Sturmian bounds for H₉⁸⁺ as a centred square antiprism

Nucleus 1 (charge 1) is at (0,0,0); nuclei 2–5 (charge 1) are at height z = 4, 2.8 from the z axis, at azimuths 0°, 90°, 180° and 270°; nuclei 6–9 (charge 1) are at height z = −4, 2.8 from the z axis, at azimuths 45°, 135°, 225° and 315°. They are held fixed. An electron in ℝ³, at distances r₁, …, r₉ from them, has H = −½Δ − 1/r₁ − … − 1/r₉ in atomic units. We enclose its ground energy E.

Bounds are rounded outwards (lower ones down, upper ones up), and the ratios Mv/v up for E's lower bound and down for its upper one. Gaps and percentages of −E come from the printed bounds.

The point group D₄d makes the sites within {2–9} equivalent. The table gives the distances Rᵢⱼ, the potential of the other charges Zⱼ, and ⟨H⟩ (rounded up) in each nucleus's own 1s orbital. Distances, overlaps and matrices are shown rounded, but used unrounded.
site | to 1 | to 2–9 | Σ Zⱼ/Rᵢⱼ | 1s energy
1 | – | 4.88 (×8) | 1.64 | −2.13
2 | 4.88 | 3.96 (×2), 5.6, 8.28 (×2), 9.53 (×2) | 1.34 | −1.83
Site 1 gives E ≤ −2.13, and merging all 9 units of charge gives E ≥ −40.5.

In the inner product of −½Δ + k²/2, k/rᵢ = Σₙ Pᵢₙ/n, where Pᵢₙ projects on the n² Sturmians of shell n about site i (hydrogen orbitals, all with exponent k). So H ≥ −k²/2 exactly when K = Σ ZᵢPᵢₙ/n is at most k (Birman–Schwinger). Past shell N, replacing 1/n by 1/(N+1) raises K and gives a lower bound on E, while replacing it by 0 gives an upper bound. As Σₙ Pᵢₙ = 1, either leaves a finite matrix.

For N = 1, K ≤ 4.5 + ½Σ ZᵢPᵢ₁, and that sum's nonzero eigenvalues are those of Mᵢⱼ = S(Rᵢⱼ)Zⱼ, with the overlap S(R) = (1+kR)e^(−kR). For a positive v, the top one lies between the least and greatest (Mv)ᵢ/vᵢ (Collatz–Wielandt). At k = 5.1, S(3.96) = 3.6×10⁻⁸ and the rest are under 0.0005. With v = 1 the greatest ratio is 1.001. So K ≤ 4.5 + 1.001/2 ≤ 5.1, and E ≥ −13.005.
For the upper bound, K ≥ Σ ZᵢPᵢ₁. At k = 1.15, S(3.96) = 0.058, S(4.88) = 0.024, S(5.6) = 0.012, S(8.28) = 0.00077 and the rest are under 0.0005. Here are M, with its columns summed over equivalent sites, and a v:
M | 1 | 2–9 | v | Mv/v
1 | 1 | 0.193 | 1 | 1.192
2 | 0.024 | 1.131 | 1 | 1.154
So K reaches 1.154 ≥ 1.15, and E ≤ −0.66125.

More shells, with k tuned, give these bounds in interval arithmetic. Only functions invariant under D₄d are needed, as the ground state is positive.
N | functions | tail 9/(N+1) | lower | upper | gap/(−E) | time
1 | 2 | 9/2 | −12.6 | −0.6 | 559% | 20 ms
2 | 6 | 3 | −6.73 | −0.84 | 274% | 20 ms
3 | 14 | 9/4 | −4.51 | −1.13 | 157% | 20 ms
4 | 26 | 9/5 | −3.39 | −1.38 | 94% | 30 ms
6 | 69 | 9/7 | −2.42 | −1.80 | 29% | 40 ms
8 | 144 | 1 | −2.22 | −2.08 | 6.5% | 50 ms
12 | 428 | 9/13 | −2.165 | −2.136 | 1.3% | 0.2 s
16 | 948 | 9/17 | −2.157 | −2.145 | 0.56% | 1.2 s
20 | 1778 | 3/7 | −2.1545 | −2.1483 | 0.29% | 5.2 s
From N = 12 to 20 the gap falls like N^−3.0. The upper bound passes site 1's −2.13 by N = 12. An uncertified Ritz calculation in 387 Gaussians gives −2.1519.

A cut only misprices the weight beyond it. Here, uncertified, are the N = 20 trial state's weights ⟨Pᵢₙ⟩ in percent, the Gaussians' ⟨1/rᵢ⟩ = −∂E/∂Zᵢ, and the same derivative of the N = 2 lower bound.
site | n=1 | 2 | 3 | 4 | 5 | 6 | 7 | 8 | n>8 | ⟨1/rᵢ⟩ | at N=2
1 | 52.3 | 29.1 | 9.6 | 4.2 | 2.7 | 1.2 | 0.3 | 0.2 | 0.4 | 0.910 | 1.23
2 | 0.4 | 0.9 | 2.7 | 7.6 | 16.4 | 24.6 | 23.0 | 12.1 | 12.3 | 0.211 | 1.53
So ⟨−½Δ⟩ ≈ −2.152 + 0.910 + 8×0.211 ≈ 0.45. Cutting only some sites from 12 shells to 2 drops the lower bound from −2.165 to −6.723 for {2–9} (212% of −E) and −2.239 for {1} (3.4%).

Changing the charge of {2–9}, at N = 12:
charge | E
0.25 | [−0.916, −0.902]
0.5 | [−1.330, −1.310]
0.75 | [−1.745, −1.720]
1 | [−2.165, −2.136]
1.25 | [−2.632, −2.559]
1.5 | [−3.33, −2.98]
E is concave in it, with slope −8⟨1/r₂⟩. So the chords from 1 to 0.25 and 1.25 prove 0.20 ≤ ⟨1/r₂⟩ ≤ 0.248.